Diffusion coefficient of an exclusion process with neighbour-dependent hopping

Each site of an infinite chain is empty (0) or holds a particle (1). Strings of adjacent sites change at these rates:
0100 ⇌ 0010: 4 both ways
0101 ⇌ 0011: 1 both ways
1100 ⇌ 1010: 1 both ways
In equilibrium the sites are independent, and 0, 1 have probabilities 1/4, 3/4. Particles are conserved, so there is no gap: if nothing else is conserved, hydrodynamics predicts that a wave of small wave number k relaxes at the rate Dk². Bound the Green–Kubo coefficient D.

Bounds are rounded outwards (lower ones down, upper ones up). Percentages come from the printed bounds, and the one after “at least” is rounded down.

The density is 3/4, and the particle number's variance per site is χ = 3/16. By the Varadhan–Spohn formula, Dχ is the infimum of ΣPc(d + δG)². The sum is over the forward moves, of probability P, rate c and particle displacement d, and δG is the change in any weighted count G of local patterns. G = 0 gives Dχ ≤ (3/256)(4) + (9/256) + (9/256) = 15/128, so D ≤ 5/8.

Upper bounds. Let N count a pattern, with * for any site. Scaling one count optimally removes b²/A, where b = ΣPc·d·δG and A = ΣPc·δG². For G = N(1*11) − N(11*1), the flux Pc splits by (d, δG) as (1, −1): 945/32768, (1, 0): 393/8192, (1, 1): 837/32768, (1, 2): 243/16384. The distinct gains from a pattern of up to 4 sites that contains no 0, alone or less its mirror image:
G | b | A | D ≤
N(1*11) | 27/2048 | 405/8192 | 0.6063
N(1*11) − N(11*1) | 27/1024 | 0.1137 | 0.5924

Lower bounds. Take other reversible rates a, of either sign, on the same moves, such that forward minus backward rates in a window equal h(window less its last site) − h(window less its first). Then ΣPa·δG = 0 for every G, and Cauchy–Schwarz gives Dχ ≥ (ΣPad)²/Σ(Pa²/c).
With each rule padded to 4 sites, take a = 2 for 0100→0010, 1 for 0101→0011, 1 for 1100→1010. Then h = 2[*1*] − [*11] + [1*1] − [11*], where brackets test a pattern. So Dχ ≥ (3/32)²/(21/256), and D ≥ 4/7.
With each rule padded to 6 sites, take a = 9 for 001000→000100, 8 for 001001→000101, 8 for 101000→100100, 7 for 101001→100101, 4 for 001010→000110, 4 for 001011→000111, 3 for 101010→100110, 3 for 101011→100111, 4 for 011000→010100, 3 for 011001→010101, 4 for 111000→110100, 3 for 111001→110101. Then h = 9[**1**] − [**1*1] − 5[**11*] + [**111] + [*1**1] + 4[*1*1*] − [*1*11] − 5[*11**] + [*111*] + [1**1*] − [1*1**] − [11*1*] + [111**]. So Dχ ≥ (81/256)²/(7551/8192), and D ≥ 486/839.

Optimizing over all patterns, or all such rates, within a window:
sites | independent choices of a | D ≥ | D ≤ | seconds
2 | – | – | 0.6250 | 0.01
3 | – | – | 0.6250 | <0.01
4 | 1 | 0.5714 | 0.5924 | <0.01
5 | – | – | 0.59008 | 0.01
6 | 2 | 0.5794 | 0.58959 | 0.03
7 | – | – | 0.58947 | 0.1
8 | 5 | 0.5883 | 0.58944 | 0.5
10 | 14 | 0.58911 | – | 1

So 0.58911 ≤ D ≤ 0.58944, a width of 0.056% of the upper bound. The uncorrelated estimate G = 0 is too high by at least 6.0%. With the same rates at other densities (a on 8 sites, G on 7):
density | bound from G = 0 | D ≥ | D ≤
1/4 | 2.625 | 2.556 | 2.569
1/2 | 1.500 | 1.412 | 1.420
9/10 | 0.2200 | 0.2128 | 0.2129
27/28 | 0.07398 | 0.07299 | 0.07300